The first gap of a non-separable three-dimensional optical lattice, without searching the zone

An atom in the infinite continuum has H = −(∂x² + ∂y² + ∂z²) + V, of period 2π in each coordinate, with

V = −1.5 C₁ − 2 C₂ − 1.5 C₃ − 3 C₄ + 3 C₅ + 1.5 C₆ + 0.8 C₇ + 3 C₈
C₁ = cos x
C₂ = cos y
C₃ = cos z
C₄ = cos x cos y
C₅ = cos x cos z
C₆ = cos 2y
C₇ = cos y cos z
C₈ = cos 2z

All quantities are dimensionless, and Eₙ(k) is the nth Bloch level. Bound Δ = min E₂(k) − max E₁(k).

Bounds are rounded outwards (lower ones down, upper ones up). Percentages and bounds on Δ come from the printed numbers.

First compare with separable potentials. For factors in [−1, 1], a product falls short of 1 by at most the sum of their shortfalls, and is at most the mean of their squares. Both bounds are exact at the origin:

−1 + cos x + cos y ≤ C₄ ≤ 1/2 + (1/4) cos 2x + (1/4) cos 2y
−1 + cos x + cos z ≤ C₅ ≤ 1/2 + (1/4) cos 2x + (1/4) cos 2z
−1 + cos y + cos z ≤ C₇ ≤ 1/2 + (1/4) cos 2y + (1/4) cos 2z
V ≥ V₋ = −5.3 + 1.5 cos x − 0.75 cos 2x − 1.2 cos y + 0.75 cos 2y + 2.3 cos z + 3 cos 2z
V ≤ V₊ = 4.9 − 4.5 cos x + 0.75 cos 2x − 5 cos y + 1.7 cos 2y − 1.5 cos z + 3.95 cos 2z

Their bands are sums of one-dimensional bands, whose edges are periodic or antiperiodic levels. Leaving out the constants:

axis | V₋: band 1 starts above | V₋: band 2 starts above | V₊: band 1 ends below
x | −0.963 | 0.831 | −2.733
y | −0.421 | 0.346 | −2.795
z | −1.318 | −0.964 | −1.571

So E₁ ≤ 4.9 − 2.733 − 2.795 − 1.571 = −2.199 and, exciting along z, E₂ ≥ −5.3 − 0.963 − 0.421 − 0.964 = −7.648. These bounds overlap, so they don't decide whether there is a gap.

Next put walls at x, y, z = ±π. Every Bloch state is allowed by free (Neumann) walls, and every state within hard (Dirichlet) walls obeys any Bloch condition. So at all k, E₂ is at least the second free level N₂, and E₁ at most the first hard level D₁. The box's states separate by parity. Term by term V ≥ −(1.5×1 + 2×1 + 1.5×1 + 3×1 + 3×1 + 1.5×1 + 0.8×1 + 3×1) = −16.3, and subdividing the cell proves V ≥ v = −8.29.

The factor cosⁿ(x/2) vanishes on the walls, and has ⟨−∂x²⟩ = n²/(8n − 4) and ⟨cos hx⟩ = n!²/[(n − h)!(n + h)!]. The product with n = 3, 3 and 1 has kinetic energy 9/20 + 9/20 + 1/4, and ⟨C₁⟩ = 3/4, ⟨C₂⟩ = 3/4, ⟨C₃⟩ = 1/2, ⟨C₄⟩ = 9/16, ⟨C₅⟩ = 3/8, ⟨C₆⟩ = 3/10, ⟨C₇⟩ = 3/8 and ⟨C₈⟩ = 0. So D₁ ≤ −2.037.

N₂ is the least of the second all-even free level and the other parities' lowest ones.

In large bases of sines and cosines, Ritz's method and a Schur complement, with V ≥ −8.29 on the omitted functions, give:

walls | first function | its energy | lowest level | second level
free | 1 | 0 | [−4.189, −4.188] | [−1.268, −1.267]
free | sin(z/2) | 1 | [−4.159, −4.158] | –
free | sin(y/2) | 1.25 | [−2.513, −2.512] | –
free | sin(x/2) | 1 | [−1.735, −1.734] | –
free | sin(y/2) sin(z/2) | 2.45 | [−2.468, −2.467] | –
free | sin(x/2) sin(z/2) | 2.75 | [−1.620, −1.619] | –
free | sin(x/2) sin(y/2) | 1.5 | [−0.930, −0.929] | –
free | sin(x/2) sin(y/2) sin(z/2) | 3.45 | [−0.584, −0.583] | –
hard | cos(x/2) cos(y/2) cos(z/2) | −1.55 | [−3.941, −3.940] | –

So N₂ ≥ −4.159, from the sin(z/2) level, D₁ ≤ −3.940, and Δ ≥ −0.219. Conversely, E₂ ≤ −3.942 at k = (0, 0, 1/2) and E₁ ≥ −4.158 at (1/2, 1/2, 1/2), so Δ ≤ 0.216. Here the bound on D₁ is 0.218 above that on E₁ and the bound on N₂ is 0.217 below that on E₂. Smaller bases, with at least one function for each level, fall short of that upper bound on Δ as follows.

kinetic energy up to | free functions | N₂ ≥ | D₁ ≤ | Δ ≥ | relative shortfall | time
1 | 11 | −8.42 | −1.54 | −6.88 | 3285% | 66 ms
2.5 | 35 | −6.85 | −1.54 | −5.31 | 2558% | 0.4 s
5 | 78 | −5.39 | −3.62 | −1.77 | 919% | 0.1 s
10 | 184 | −4.24 | −3.85 | −0.39 | 281% | 0.1 s
20 | 471 | −4.16 | −3.93 | −0.23 | 206% | 0.2 s

Moving one pair of walls to 0 and 2π gives N₂ ≥ −4.189 and D₁ ≤ −1.606 for x; N₂ ≥ −4.189 and D₁ ≤ −2.305 for y; N₂ ≥ −3.943 and D₁ ≤ −4.157 for z. The best of these proves Δ ≥ 0.214.